Building the Kantorovich potential of four electrons on 9 sites of a triangular lattice

A finite lattice model has four electrons, at most two per site. Along two unit vectors at 60°, the sites are A (2,0), B (5,0), C (0,1), D (1,1), E (2,1), F (3,1), G (4,1), H (0,2), J (2,2):

     A     B
  C D E F G
   H   J

The softened Coulomb pair energy 300/√(r² + 4) is rounded to w = 134, 113, 106, 90, 83, 73, 67, 63, 60 at squared distances r² = 1, 3, 4, 7, 9, 13, 16, 19, 21. A pair on one site has w = 150. The mean occupations are ρ = A 0.2, B 1.8, C 0.2, D 0.2, E 0.2, F 0.4, G 0.6, H 0.2, J 0.2. A plan is a mixture of configurations (lists of occupied sites) with these means, and V is the least mean repulsion of any plan. No quantum state with these occupations has less.

The pair energies are
    A   B   C   D   E   F   G   H   J
A 150  83 113 134 134 113  90 106 106
B     150  60  73  90 113 134  63  90
C         150 134 106  83  67 134  90
D             150 134 106  83 134 113
E                 150 134 106 113 134
F                     150 134  90 134
G                         150  73 113
H                             150 106
J                                 150

Given any potential u on the sites, call a configuration's repulsion minus its sum of u its net energy. If c is the lowest of the 414 net energies, averaging gives V ≥ c + Σ u_i ρ_i. Start from the potential of ρ less the one unit of charge nearest the site (its own first), rounded: u = A 268, B 337, C 199, D 246, E 296, F 335, G 348, H 214, J 290. The lowest is BBFH, with c = 592 − 337 − 337 − 335 − 214 = −631, so V ≥ −631 + 1252 = 621.

If every lowest configuration has at most k electrons in a set S, but ρ(S) > k, raising u on S by δ gains δ(ρ(S) − k), until a fuller configuration ties. Each step scans many sets for an S with a large gain. It lists the configurations that are lowest, then one that ties with them soonest and its present net energy.
1. S = BG has ρ = 2.4 but gets 2 from BBFH. BDGG has 3 there, at 657 − 337 − 246 − 348 − 348 = −622, so δ = 9. Now u = (268, 346, 199, 246, 296, 335, 357, 214, 290), c = −649, V ≥ 624.6.
2. S = E has ρ = 0.2 but gets none from BBFH, BDGG. BBEG has 1 there, at 704 − 346 − 346 − 296 − 357 = −641, so δ = 8. Now u = (268, 346, 199, 246, 304, 335, 357, 214, 290), c = −649, V ≥ 626.2.
3. S = C has ρ = 0.2 but gets none from BBEG, BBFH, BDGG. BBCF has 1 there, at 579 − 346 − 346 − 199 − 335 = −647, so δ = 2. Now u = (268, 346, 201, 246, 304, 335, 357, 214, 290), c = −649, V ≥ 626.6.
4. S = A has ρ = 0.2 but gets none from BBCF, BBEG, BBFH, BCGG, BDGG. ABBJ has 1 there, at 602 − 268 − 346 − 346 − 290 = −648, so δ = 1. Now u = (269, 346, 201, 246, 304, 335, 357, 214, 290), c = −649, V ≥ 626.8.

The lowest configurations can now be mixed into ρ, and such a plan attains the bound:
probability | configuration | repulsion | sum of u
0.2 | ABBJ | 83 + 83 + 106 + 150 + 90 + 90 = 602 | 1251
0.2 | BBCF | 150 + 60 + 113 + 60 + 113 + 83 = 579 | 1228
0.2 | BBEG | 150 + 90 + 134 + 90 + 134 + 106 = 704 | 1353
0.2 | BBFH | 150 + 113 + 63 + 113 + 63 + 90 = 592 | 1241
0.2 | BDGG | 73 + 134 + 134 + 83 + 83 + 150 = 657 | 1306
Hence V = 0.2·602 + 0.2·579 + 0.2·704 + 0.2·592 + 0.2·657 = 626.8, which is 284.96 below the mean field, ½Σ_ij w_ij ρ_i ρ_j = 911.76. Relative to that 284.96, the gap was 2.0% initially, 0.77% after step 1, 0.21% after step 2 and 0.070% after step 3.